A two-dimensional donor at the focus of a hard half ellipse

Let r₁ and r₂ be the distances from z = −1 and z = 1 on the axis. An electron is kept to r₁ + r₂ < 6 and z > 0, with ψ = 0 on the boundary and H = −½∇² − 1/r₂, in effective atomic units. Enclose E, the lowest level that is odd in y, in the continuum (y, z) plane.

Bounds are rounded outwards (lower ones down, upper ones up), as are the least and greatest ratios before they are added. Gaps come from the printed numbers.

Removing the wall gives E ≥ −2/9. The disc of radius 1 about the nucleus fits inside, so a local-energy bound in it gives E ≤ 5.243. The disc of radius 3 contains the cavity, so a local-energy bound in it gives E ≥ 0.0798.

With ξ, η = (r₁ ± r₂)/2 and ψ = y f(ξ)g(η), 2r₁r₂(H − ε)ψ/ψ = α(ξ) + β(η), where
  αf = (1 − ξ²)f″ − 3ξf′ − (2εξ² + 2ξ)f,
  βg = (η² − 1)g″ + 3ηg′ + (2εη² − 2η)g.
For positive f and g that vanish at the wall, min α + min β ≥ 0 proves E ≥ ε, and max α + max β ≤ 0 proves E ≤ ε, since (H − ε)ψ/ψ then has one sign (Barta). Put ξ = 1 + 2t in f and η = 1 − t in g, with derivatives in t from now on. When a quotient's numerator and denominator are expanded in t^j(1 − t)^(n − j), it is a weighted mean of the ratios of their coefficients.

At ε = 0.61:
  αf = −(t + t²)f″ − (1.5 + 3t)f′ − (3.22 + 8.88t + 4.88t²)f, and a finite α needs f″(1) = −(9/4)f′(1),
  f = (1 − t)(38 + 10t − 35t² + 11t³) = 38 − 28t − 45t² + 46t³ − 11t⁴,
  α = (−80.36 − 18.64t + 66.46t² − 37.42t³ + 73.12t⁴ − 53.68t⁵)/(38 + 10t − 35t² + 11t³),
  with ratios −80.36/38 ≈ −2.1147, −420.44/200 ≈ −2.1022, −811.7/385 ≈ −2.1083, −753.48/346 ≈ −2.1777, −278.7/147 ≈ −1.8959, −50.52/24 ≈ −2.1050.
  βg = −(2t − t²)g″ − (3 − 3t)g′ − (0.78 + 0.44t − 1.22t²)g, and a finite β needs g″(1) = 0,
  g = (1 − t)(26 − t − t³ + t⁴) = 26 − 27t + t² − t³ + 2t⁴ − t⁵,
  β = (60.72 − 20.66t + 51.16t² − 68.44t³ + 34.66t⁴ − 1.66t⁵ + 1.22t⁶)/(26 − t − t³ + t⁴),
  with ratios 60.72/26 ≈ 2.3354, 343.66/155 ≈ 2.2172, 858.66/385 ≈ 2.2303, 1144/509 ≈ 2.2475, 840.5/378 ≈ 2.2235, 328/150 ≈ 2.1867, 57/25 ≈ 2.2800.
Since −2.178 + 2.186 > 0, E ≥ 0.61.

At ε = 0.67:
  αf = −(t + t²)f″ − (1.5 + 3t)f′ − (3.34 + 9.36t + 5.36t²)f,
  f = (1 − t)(12 + 5t − 13t² + 4t³) = 12 − 7t − 18t² + 17t³ − 4t⁴,
  α = (−29.58 − 7.52t + 19.3t² − 14.48t³ + 32.24t⁴ − 21.44t⁵)/(12 + 5t − 13t² + 4t³),
  with ratios −29.58/12 ≈ −2.465, −155.42/65 ≈ −2.391, −306.58/127 ≈ −2.414, −297.5/115 ≈ −2.587, −116.8/49 ≈ −2.384, −21.48/8 ≈ −2.685.
  βg = −(2t − t²)g″ − (3 − 3t)g′ − (0.66 + 0.68t − 1.34t²)g,
  g = (1 − t)(38 − 2t² + t⁴) = 38 − 38t − 2t² + 2t³ + t⁴ − t⁵,
  β = (88.92 − 5.84t + 14.24t² − 42.64t³ + 31.66t⁴ − 0.68t⁵ + 1.34t⁶)/(38 − 2t² + t⁴),
  with ratios 88.92/38 ≈ 2.340, 527.68/228 ≈ 2.314, 1318.84/568 ≈ 2.322, 1734.32/752 ≈ 2.306, 1264.58/559 ≈ 2.262, 496/222 ≈ 2.234, 87/37 ≈ 2.351.
Since −2.38 + 2.36 < 0, E ≤ 0.67.

Polynomials fitted to flatten α and β do better, and are checked exactly. Numerical solutions guide the fits and each ε. The ranges are taken at ε ≈ E, and gaps are relative to the rise 0.863 above the free level. Degree 2 gave no enclosure.
degree | range of α | range of β | lower | upper | relative gap | seconds
3 | 2.0 | 0.50 | 0.42 | 1.40 | 1.1 | 0.2
4 | 0.051 | 0.13 | 0.618 | 0.662 | 0.051 | 0.1
6 | 0.0015 | 0.0057 | 0.6404 | 0.6420 | 0.0019 | 0.1
8 | 7.6e-5 | 2.4e-4 | 0.641145 | 0.641213 | 7.9e-5 | 0.2
11 | 4.9e-7 | 1.8e-6 | 0.64117823 | 0.64117874 | 5.9e-7 | 0.2
15 | 6.0e-10 | 2.4e-9 | 0.64117848123 | 0.64117848189 | 7.6e-10 | 0.2
α and β approach the separation constants −2.283 and 2.283 (uncertified).

Scaling the wall and both foci together:
focus's z | lower | upper
0.7 | 1.89623 | 1.89624
0.9 | 0.91190 | 0.91191
1 | 0.64117 | 0.64118
1.4 | 0.11980 | 0.11981